Jaynes–Cummings–Hubbard model on the dimerized chain at filling 1

Each site of the infinite dimerized chain (odd and even bonds alternate) holds any number of photons a, and one two-level atom with lowering operator σ, so that n = a†a + σ†σ counts excitations. A site has 1 odd bond and 1 even bond.
H = −Σ_odd K_ij − ½ Σ_even K_ij + Σ u_i, with K_ij = a_i†a_j + h.c. and u = 2σ†σ − 4(a†σ + σ†a).
Bound e, the lowest energy per site at mean density ⟨n⟩ = 1.

Bounds and percentage ranges are rounded outwards (lower ends down, upper ends up). Gaps and other percentages come from the printed numbers.

Anderson's bound writes H as a sum of overlapping cluster Hamiltonians h, each at least its lowest level. A chemical potential handles the density: replacing u by v = u + 3.3n shifts e by 3.3. Each h conserves N = Σ n, so small N can be diagonalized (levels at or near the minimum are rounded down, to certified floors). For the tail of large N, h is bounded by a sum of one-site floors, since ±K_ij ≤ n_i + n_j, and a tangent to the lower polariton, 1 − √(1 + 16n), gives u ≥ −25/12 − (4/3)n.
An odd bond has h = −K₁₂ + (2/3)(v₁ + v₂). On |σ, σ⟩, |a, σ⟩, |a, a⟩, |aσ, 0⟩, |a², 0⟩ (symmetrized) it is [106/15, −(8/3)√2, 0, 0, 0; −(8/3)√2, 86/15, −(8/3)√2, −1, 0; 0, −(8/3)√2, 4.4, 0, −2; 0, −1, 0, 86/15, −(8/3)√2; 0, 0, −2, −(8/3)√2, 4.4]. For N = 0…6 the lowest levels are 0, −0.544, −0.7965, −0.752, −0.538, −0.213, 0.193. For whole n the floor is (14/45)n − 25/18 ≥ 0.3n − 25/18 on each end, so h ≥ 0.3N − 25/9, which is at least −0.6778 from N = 7 on.
An even bond has 1/2 times the h of an odd bond.
So e ≥ −3.3 + 1/2 × (−0.7965) + 1/2 × (−0.3983) ≥ −3.898.

For the star of bonds around a site, let h be 0.56u + 1.89n at the centre, plus 0.32u + 1.14n − 0.5K for its odd neighbour, plus 0.12u + 0.5n − 0.25K for its even neighbour. For N = 0…5 the lowest levels are 0, −0.232, −0.3198, −0.317, −0.244, −0.121, and none is below 0.038 from there to N = 20. For whole n the floor is (59/150)n − 7/6 ≥ 0.088n − 7/6 on the centre, (16/75)n − 2/3 ≥ 0.088n − 2/3 on one tip and 0.09n − 0.25 ≥ 0.088n − 0.25 on one tip, so h ≥ 0.088N − 25/12, which is at least −0.2354 from N = 21 on. The stars add up to H with u replaced by u + 3.53n, so e ≥ −3.53 − 0.3198 ≥ −3.850.

Trial states bound e from above. The best Gutzwiller product of one-site states that was found has probabilities P(0), P(1), … ≈ 0.269, 0.504, 0.189, 0.034, 0.004, <0.001, … with |⟨a⟩| = 0.85 and |⟨σ⟩| = 0.40. From its unrounded amplitudes, on-site energy −2.671 and hopping −1.09 give e ≤ −3.761. Products of clusters of 2 sites, holding all the odd bonds, give −3.781. Matrix-product states of bond dimension 2, 4, 8 and 12 give −3.794, −3.799, −3.800 and −3.800.

In the table, a cluster's bonds first have equal weights within a class, each with its share of its ends. Then each u, n and bond gets its own weight. The chemical potential is optimized for every entry. Sectors up to the listed N are certified one by one, on symmetric states, which hold the lowest level by Perron–Frobenius. An asterisk means that the tail's floor is reached, so a higher N could do better. Gaps from the reweighted bounds to −3.800 are relative to T = 1.07, the size of the hopping energy in the matrix-product state.
clusters | sites | N ≤ | states in the largest sector | e ≥ (equal) | e ≥ (reweighted) | gap | seconds
bonds | 2, 2 | 18 | 37 | −3.898 | −3.898 | 9.2% | 0.2
stars | 3 | 23 | 2118 | −3.849 | −3.848 | 4.5% | 2
4 consecutive sites | 4, 4 | 30 | 36110 | −3.832 | −3.829* | 2.7% | 37

For the 4 consecutive sites, leaving the weights of n, of u or of the bonds unoptimized gives −3.832, −3.832 or −3.831. With all weights free, also making equivalent sites agree on every P(n) up to n = 4 gives −3.828. Thus −3.828 ≤ e ≤ −3.800, and the Gutzwiller bound is too high by 3.6% to 6.3% of T.

With the hopping scaled by s, using reweighted stars:
s | e ≥ | Gutzwiller e ≤
1/4 | −3.182 (limited by the tail) | −3.123
1/2 | −3.353 (limited by the tail) | −3.264
3/4 | −3.586 | −3.498
5/4 | −4.123 | −4.040
3/2 | −4.409 | −4.330
2 | −5.001 | −4.930
As e is concave in s, the true hopping energy at s = 1 is at least (−5.001 + 3.8)/1 = −1.201 and at most (−3.8 + 3.353)/0.5 = −0.894.